Exact dimer ground states of a spin-(1, 1, ½, ½) chain with two dimers per cell

Each cell n ∈ ℤ has spins aₙ, bₙ, cₙ and dₙ of lengths 1, 1, ½ and ½ (ħ = 1), in that order. With Tₙ = aₙ + bₙ and Uₙ = cₙ + dₙ,

H = D + λV, D = Σₙ [0.5 Tₙ² + 0.5 Uₙ²], V = Σₙ [cₙ·Tₙ₊₁ + dₙ·Tₙ₊₁ + dₙ·Tₙ − bₙ·Uₙ].

Singlets on these dimers have energy 0. Bracket the range −λ₋ ≤ λ ≤ λ₊ in which no state is lower.

Bounds are rounded outwards (lower ones down, upper ones up), but values after ≈ are rounded to the nearest. Percentages come from the printed bounds.

If C is a spin, or a sum of spins, outside a dimer of total spin T, and has length at most ℓ, then −r T²/2 ≤ C·T ≤ ℓ T²/2, with r = 1 for ℓ = ½ and ℓ + 1 otherwise, the triplet being the worst case. H ≥ 0 as long as each dimer's term in D pays for its terms in λV.

For λ > 0, the terms of V, grouped by dimer, obey (cₙ₋₁ + dₙ₋₁ + dₙ)·Tₙ ≥ −(5/2) Tₙ²/2 and −bₙ·Uₙ ≥ −Uₙ²/2, so λ₊ ≥ 2/5. H is also the sum of the translates of

0.5 T₂² + 0.35 U₁² + 0.15 U₂² + λ[c₁·T₂ + d₁·T₂ + d₂·T₂ − 0.3 b₁·U₁ − 0.7 b₂·U₂],

which on b₁…d₂ first turns negative at |λ| = 0.6613 for total spin 0, 0.6553 for 1, 0.6613 for 2 and 1.0429 for 3 (and no sooner for any other), so λ₊ ≥ 0.655.

Any state with ⟨λV⟩ < 0 wins once |λ| > ⟨D⟩/|⟨V⟩|. Trial states that gained little or nothing are left out. As a product state that repeats every two cells, couple b₁ + d₁ (spin 3/2) with a₁ to total spin ½, pointing up, so that ⟨a₁·b₁⟩ = −5/3, ⟨a₁·d₁⟩ = −5/6, ⟨bᶻ₁⟩ = 5/9, ⟨dᶻ₁⟩ = 5/18 and ⟨aᶻ₁⟩ = −1/3; likewise b₂ + d₂ with a₂, pointing down; point c₁ up and c₂ down. Per cell this has ⟨D⟩ = 11/9 and ⟨V⟩ = −104/81, so λ₊ ≤ 99/104 ≈ 0.9519. The best state of a finite run, with singlets elsewhere, gives λ₊ ≤ 0.7918 on a₁…b₂ (total spin 0) and 0.7160 on a₁…d₂ (0). The shares printed above for b₁…d₂ are rounded, so its optimized bound below is higher. Sharing each term among its copies in a cluster, equally or optimally, gives these lower bounds on λ₊:

best cluster tried of each length | equal shares | optimized | short of 0.716 by | time
c₁…d₂ | 0.624 | 0.637 | 11% | 0.02 s
b₁…d₂ | 0.581 | 0.656 | 8.4% | 0.04 s
a₁…d₂ | 0.450 | 0.666 | 7.0% | 0.1 s
b₁…b₃ | 0.566 | 0.674 | 5.9% | 0.9 s
c₁…d₃ | 0.5919 | 0.687 | 4.1% | 2 s

So 0.687 ≤ λ₊ ≤ 0.716. The lower bound comes from the row c₁…d₃, and the upper from the finite run a₁…d₂, by separate certificates that are not printed.

For λ < 0, the terms of −V, grouped by dimer, obey −(cₙ₋₁ + dₙ₋₁ + dₙ)·Tₙ ≥ −(3/2) Tₙ²/2 and bₙ·Uₙ ≥ −2 Uₙ²/2, so λ₋ ≥ 1/2. H is also the sum of the translates of

0.5 T₂² + 0.175 U₁² + 0.325 U₂² + λ[c₁·T₂ + d₁·T₂ + d₂·T₂ − b₂·U₂],

which on c₁…d₂ first turns negative at |λ| = 1.5387 for total spin 0, 0.7868 for 1, 0.7718 for 2 and 1.0332 for 3 (and no sooner for any other), so λ₋ ≥ 0.771.

As a product state that repeats every cell, couple a₁ + c₁ (spin 3/2) with b₁ to total spin ½, pointing up, so that ⟨a₁·b₁⟩ = −5/3, ⟨b₁·c₁⟩ = −5/6, ⟨aᶻ₁⟩ = 5/9, ⟨cᶻ₁⟩ = 5/18 and ⟨bᶻ₁⟩ = −1/3; point d₁ up. Per cell this has ⟨D⟩ = 11/9 and ⟨V⟩ = 104/81, so λ₋ ≤ 99/104 ≈ 0.9519. Finite runs give λ₋ ≤ 0.8652 on a₁…d₂ (total spin 2). Matrix-product states of bond dimension χ give λ₋ ≤ 1.4630/1.7557 ≤ 0.8333 (χ = 4) and 1.4065/1.7314 ≤ 0.8124 (χ = 8). The shares printed above for c₁…d₂ are rounded, so its optimized bound below is higher. Clusters give these lower bounds on λ₋:

best cluster tried of each length | equal shares | optimized | short of 0.8124 by | time
c₁…d₂ | 0.675 | 0.774 | 4.7% | 0.04 s
d₁…b₃ | 0.677 | 0.783 | 3.6% | 0.06 s
c₁…b₃ | 0.5079 | 0.797 | 1.9% | 0.1 s
c₁…c₃ | 0.5079 | 0.797 | 1.9% | 0.4 s
c₁…d₃ | 0.696 | 0.801 | 1.4% | 3 s

So 0.801 ≤ λ₋ ≤ 0.8124. The lower bound comes from the row c₁…d₃, and the upper from the state with χ = 8, by separate certificates that are not printed.